Density inequalities against level counting for Th

In atomic units and in the continuum, 90 electrons around a fixed charge 90 have H = Σ (pᵢ²/2 − 90/rᵢ) + Σ 1/rᵢⱼ, with 4005 pairs. Bound the lowest energy E.

Final and intermediate bounds are rounded outwards (lower ones down, upper ones up) unless marked ≈, with the constant K rounded down. Gaps come from the printed bounds.

1. No repulsion. The kinetic energy at density ρ is at least K∫ρ^(5/3) (Lieb–Thirring), with K = 2.23 (Frank, Hundertmark, Jex and Nam), and Kρ^(5/3) − Wρ ≥ −cW₊^(5/2) with c = 0.4(0.6/K)^(3/2). Here c ≤ 0.0559. Write 90/r = W + 90/0.45, so that W > 0 only for r < 0.45 and ∫W₊^(5/2) = (5π²/4)·90^(5/2)·√0.45 ≤ 636000. Then E ≥ −0.0559·636000 − 90·90/0.45 ≥ −53560.

2. Screening. By Lieb and Oxford, Σ 1/rᵢⱼ averages at least the Hartree energy D less 1.68∫ρ^(4/3). Since 1.68ρ^(4/3) ≤ 0.06ρ^(5/3) + 0.84²ρ/0.06, that costs 0.84²·90/0.06 ≤ 1059 and leaves K = 2.17, with c ≤ 0.0582. By convexity D ≥ ∫ρu/r − ½∫u′²dr for any u(r) with u(0) = 0.
Take u = 90 − 90(1 − x)² for x = r/0.4 below 1, and u = 90 beyond. Then (90 − u)/r = W, with W = 90(1 − x)²/r inside and W = 0 outside.
½∫u′²dr = (90²·4/3)/0.8 = 13500 and ∫W₊^(5/2) = 4π·(512/693)·90^(5/2)·√0.4 ≤ 451300, so
E ≥ −0.0582·451300 − 13500 − 1059 ≥ −40830.
With u = 90 − 90e^(−6.2r) the potential left over has rW = 90e^(−6.2r).
½∫u′²dr = 90²·6.2/4 ≤ 12560 and ∫W₊^(5/2) = 4π·90^(5/2)·√(π/15.5) ≤ 434800, so
E ≥ −0.0582·434800 − 12560 − 1059 ≥ −38930.

3. Counting levels instead. Without repulsion the electrons fill the shells −4050/n² as 2, 8, 18, 32, 30, and E ≥ −4050·(2 + 8/4 + 18/9 + 32/16 + 30/25) = −37260.

4. A trial state. For this bound, take the filling 1s² 2p⁶ 2s² 3d¹⁰ 3s² 3p⁶ 4f¹⁴ 4s² 4p⁶ 4d¹⁰ 5g¹⁸ 5s² 5p⁶ 5d⁴, which needn't be the atom's own. Average over determinants and drop exchange. By Newton's theorem each pair repels by at most ⟨1/r⟩ of its later member, so each subshell sees a point charge Z* and can be hydrogenic. Within a nodeless one there is a further factor 1 − C(4n, 2n)/16ⁿ, at most 5/8 for 1s, 0.73 for 2p, 0.78 for 3d, 0.81 for 4f and 0.83 for 5g. Some combination of hydrogenic 3d, 4d and 5d is orthogonal to the 3d and 4d already chosen, and serves as 5d with energy at most −Z*²/50; likewise for 2s, 3s, 3p, 4s, 4p, 4d, 5s and 5p.
1s²: Z* = 90 − 5/16 = 89.6875, energy −2·89.6875²/2 ≤ −8043
2p⁶: Z* = 90 − 2 − 2.5·0.73 = 86.175, energy −6·86.175²/8 ≤ −5569
2s²: Z* = 90 − 8 − 0.5 = 81.5, energy −2·81.5²/8 ≤ −1660
3d¹⁰: Z* = 90 − 10 − 4.5·0.78 = 76.49, energy −10·76.49²/18 ≤ −3250
3s²: Z* = 90 − 20 − 0.5 = 69.5, energy −2·69.5²/18 ≤ −536
3p⁶: Z* = 90 − 22 − 2.5 = 65.5, energy −6·65.5²/18 ≤ −1430
4f¹⁴: Z* = 90 − 28 − 6.5·0.81 = 56.735, energy −14·56.735²/32 ≤ −1408
4s²: Z* = 90 − 42 − 0.5 = 47.5, energy −2·47.5²/32 ≤ −141
4p⁶: Z* = 90 − 44 − 2.5 = 43.5, energy −6·43.5²/32 ≤ −354
4d¹⁰: Z* = 90 − 50 − 4.5 = 35.5, energy −10·35.5²/32 ≤ −393
5g¹⁸: Z* = 90 − 60 − 8.5·0.83 = 22.945, energy −18·22.945²/50 ≤ −189
5s²: Z* = 90 − 78 − 0.5 = 11.5, energy −2·11.5²/50 ≤ −5.2
5p⁶: Z* = 90 − 80 − 2.5 = 7.5, energy −6·7.5²/50 ≤ −6.7
5d⁴: Z* = 90 − 86 − 1.5 = 2.5, energy −4·2.5²/50 = −0.5
The sum is −22985.4, and rounding up, E ≤ −22980.

Result: −37260 ≤ E ≤ −22980. Relative to the trial state's total binding, 22980, the gaps are 133% (Lieb–Thirring), 77.7% (quadratic screening), 69.4% (exponential screening) and 62.1% (bare shells). A numerical mean field gives −24360 (uncertified), 12900 above the lower bound and 1380 below the upper. Steps 1 and 3 bound the same operator, and step 1 is 16300 lower. With its radius retuned it scales as 1/K, so the semiclassical K = 2.871 would give −53560·2.23/2.871 ≈ −41600. Screening wins back 14630, which is less than that loss of 16300.

Second case. Density inequalities against level counting for Pa⁺. 90 electrons around a fixed charge 91 have H = Σ (pᵢ²/2 − 91/rᵢ) + Σ 1/rᵢⱼ, with 4005 pairs.

1. No repulsion. Here c ≤ 0.0559. Write 91/r = W + 91/0.45, so that W > 0 only for r < 0.45 and ∫W₊^(5/2) = (5π²/4)·91^(5/2)·√0.45 ≤ 653800. Then E ≥ −0.0559·653800 − 90·91/0.45 ≥ −54750.

2. Screening. By Lieb and Oxford, Σ 1/rᵢⱼ averages at least the Hartree energy D less 1.68∫ρ^(4/3). Since 1.68ρ^(4/3) ≤ 0.06ρ^(5/3) + 0.84²ρ/0.06, that costs 0.84²·90/0.06 ≤ 1059 and leaves K = 2.17, with c ≤ 0.0582. By convexity D ≥ ∫ρu/r − ½∫u′²dr for any u(r) with u(0) = 0.
Take u = 91 − x − 91(1 − x)² for x = r/0.4 below 1, and u = 90 beyond. Then (91 − u)/r = W + 1/0.4, with W = 91(1 − x)²/r inside and W ≤ 0 outside.
½∫u′²dr = (91²·4/3 − 2·91 + 1²)/0.8 ≤ 13580 and ∫W₊^(5/2) = 4π·(512/693)·91^(5/2)·√0.4 ≤ 463900, so
E ≥ −0.0582·463900 − 13580 − 90·1/0.4 − 1059 ≥ −41870.
Take u = 91 − x − 91(1 − x)⁴ for x = r/0.7 below 1, and u = 90 beyond. Then (91 − u)/r = W + 1/0.7, with W = 91(1 − x)⁴/r inside and W ≤ 0 outside.
½∫u′²dr = (91²·16/7 − 2·91 + 1²)/1.4 ≤ 13400 and ∫W₊^(5/2) = 4π·(524288/969969)·91^(5/2)·√0.7 ≤ 449000, so
E ≥ −0.0582·449000 − 13400 − 90·1/0.7 − 1059 ≥ −40720.

3. Counting levels instead. Without repulsion the electrons fill the shells −8281/(2n²) as 2, 8, 18, 32, 30, and E ≥ −(8281/2)·(2 + 8/4 + 18/9 + 32/16 + 30/25) ≥ −38100.

4. A trial state.
1s²: Z* = 91 − 5/16 = 90.6875, energy −2·90.6875²/2 ≤ −8224
2p⁶: Z* = 91 − 2 − 2.5·0.73 = 87.175, energy −6·87.175²/8 ≤ −5699
2s²: Z* = 91 − 8 − 0.5 = 82.5, energy −2·82.5²/8 ≤ −1701
3d¹⁰: Z* = 91 − 10 − 4.5·0.78 = 77.49, energy −10·77.49²/18 ≤ −3335
3s²: Z* = 91 − 20 − 0.5 = 70.5, energy −2·70.5²/18 ≤ −552
3p⁶: Z* = 91 − 22 − 2.5 = 66.5, energy −6·66.5²/18 ≤ −1474
4f¹⁴: Z* = 91 − 28 − 6.5·0.81 = 57.735, energy −14·57.735²/32 ≤ −1458
4s²: Z* = 91 − 42 − 0.5 = 48.5, energy −2·48.5²/32 ≤ −147
4p⁶: Z* = 91 − 44 − 2.5 = 44.5, energy −6·44.5²/32 ≤ −371
4d¹⁰: Z* = 91 − 50 − 4.5 = 36.5, energy −10·36.5²/32 ≤ −416
5g¹⁸: Z* = 91 − 60 − 8.5·0.83 = 23.945, energy −18·23.945²/50 ≤ −206
5s²: Z* = 91 − 78 − 0.5 = 12.5, energy −2·12.5²/50 ≤ −6.2
5p⁶: Z* = 91 − 80 − 2.5 = 8.5, energy −6·8.5²/50 ≤ −8.6
5d⁴: Z* = 91 − 86 − 1.5 = 3.5, energy −4·3.5²/50 = −0.98
The sum is −23598.78, and rounding up, E ≤ −23590.

Result: −38100 ≤ E ≤ −23590. Relative to the trial state's total binding, 23590, the gaps are 132% (Lieb–Thirring), 77.5% (quadratic screening), 72.6% (quartic screening) and 61.5% (bare shells). A numerical mean field gives −25010 (uncertified). Steps 1 and 3 bound the same operator, and step 1 is 16650 lower. With its radius retuned it scales as 1/K, so the semiclassical K = 2.871 would give −54750·2.23/2.871 ≈ −42500. Screening wins back 14030, which is less than that loss of 16650.